Quantum bond vibrations in a C₁₆H₁₂⁺ skeleton with one four-membered ring, one five-membered ring and one seven-membered ring

In a Su–Schrieffer–Heeger model without Coulomb terms, 15 π electrons in all, each of spin ½, move on 16 carbon atoms, bonded along 1–2–3–4–5–6–7–8–9–10–11–12–9, 5–16–15–14–13–7, 6–10. The one-electron matrix h has −t on each of the 18 bonds, and each t is the coordinate of its own untruncated oscillator, with the potential (t − 1)²/κ and the quantum ω. In units of an unstrained bond's hopping, κ = 0.8 and ω = 0.05. Enclose the ground energy E, counted from the free oscillators' zero-point energy.

Bounds are rounded outwards (lower ones down, upper ones up), and both terms of a bond's energy are rounded so as to lower it. The tables' gaps come from the printed numbers.

At t = 1, det(x + h) = x¹⁶ − 18x¹⁴ + 126x¹² − 2x¹¹ − 438x¹⁰ + 14x⁹ + 798x⁸ − 26x⁷ − 740x⁶ + 4x⁵ + 318x⁴ + 12x³ − 52x² − 4x + 1. The occupied Hückel levels are −2.530, −1.990, −1.717, −1.415, −1.311, −0.756, −0.609, −0.109, the last singly, which before rounding give −20.766. A Lewis structure that doubles 1–2, 3–4, 5–16, 6–10, 7–13, 8–9, 11–12, at t = 1.8, gives E ≤ −7·2.8 = −19.6.

At any geometry the electrons' energy is at least −tr|X| − μ, with X = h − μ, and tr|X| ≤ tr(A + XA⁻¹X)/2 for every matrix A > 0. That is quadratic in the t's, so H lies above a set of softened harmonic oscillators. For μ = 0 and a diagonal A, each atom adds −A/2. A bond gains −ct², with c the mean of 1/A on its two atoms, and its ground energy is −c/(1 − κc) + (ω/2)(√(1 − κc) − 1).
A = 2.3, as in McClelland's bound, gives E ≥ −16·1.15 − 18(0.6667 + 0.0049) = −30.4888. Better, take A = 1.7 on the one atom with one bond, 2.2 on the ten atoms with two bonds and 2.6 on the five atoms with three bonds:
one bond of type 1–2: c = 195/374, 1 − κc = 109/187, energy −0.8945 − 0.006
six bonds of type 2–2: c = 5/11, 1 − κc = 7/11, energy −0.7143 − 0.0051
seven bonds of type 2–3: c = 60/143, 1 − κc = 95/143, energy −0.6316 − 0.0047
four bonds of type 3–3: c = 5/13, 1 − κc = 9/13, energy −0.5556 − 0.0042
So E ≥ −(1·1.7 + 10·2.2 + 5·2.6)/2 − 1·0.9005 − 6·0.7194 − 7·0.6363 − 4·0.5598 = −30.2602.

From above, relaxing the bonds to t = 1 + κp, with p the bond order, moves the levels to −3.58, −2.89, −2.57, −2.12, −1.90, −1.26, −1.07, −0.23, at an elastic cost of 5.156. From the unrounded levels, that determinant gives E ≤ −25.851, and mixing in states with one phonon and one electron–hole pair gives E ≤ −25.889 (50 ms). The tables give upper minus lower bound relative to the upper bound's gain over Hückel, here 5.123. The choice A = |X|, with μ at the Fermi level, makes the inequality exact at one geometry, but here μ lies on the half-filled level, so |X| is singular. The first two rows are worked above, and the last bound is a separate certificate with a full matrix A.
A | E ≥ | gap
a number | −30.4888 | 90%
by number of bonds | −30.2602 | 85%
optimized (0.4 s) | −26.248 | 7.0%

The optimized A leaves frequencies of 0.04 to 0.84 times ω. Against the determinant it loses 0.397, 57% of that in the potential's minimum and 43% in zero-point energy, while the phonon admixture gains 0.038. Uncertified:
bonds | relaxed t | mean t in the lower bound
1–2 | 1.73 | 1.73
2–3 | 1.32 | 1.32
3–4 | 1.66 | 1.65
4–5 | 1.35 | 1.35
5–6, 7–8, 10–11 | 1.37 | 1.40
5–16 | 1.49 | 1.47
6–7 | 1.36 | 1.37
6–10 | 1.51 | 1.46
7–13 | 1.49 | 1.46
8–9 | 1.63 | 1.59
9–10 | 1.21 | 1.21
9–12 | 1.30 | 1.33
11–12 | 1.58 | 1.53
13–14 | 1.52 | 1.54
14–15 | 1.50 | 1.48
15–16 | 1.52 | 1.53

one change | range of relaxed t | E ≥, optimized A | E ≤ | gap
ω = 0.03 | as above | −26.181 | −25.874 | 6.0%
ω = 0.3 | as above | −27.036 | −26.045 | 19%
ω = 0.5 | as above | −27.598 | −26.145 | 27%
ω = 1 | as above | −28.861 | −26.341 | 45%
κ = 0.1 | 1.03 to 1.09 | −21.472 | −21.400 | 11%
κ = 0.2 | 1.06 to 1.17 | −22.150 | −22.036 | 9.0%
κ = 0.3 | 1.09 to 1.26 | −22.826 | −22.674 | 8.0%
κ = 1.2 | 1.28 to 2.12 | −29.042 | −28.494 | 7.1%
κ = 1.5 | 1.31 to 2.41 | −31.163 | −30.467 | 7.2%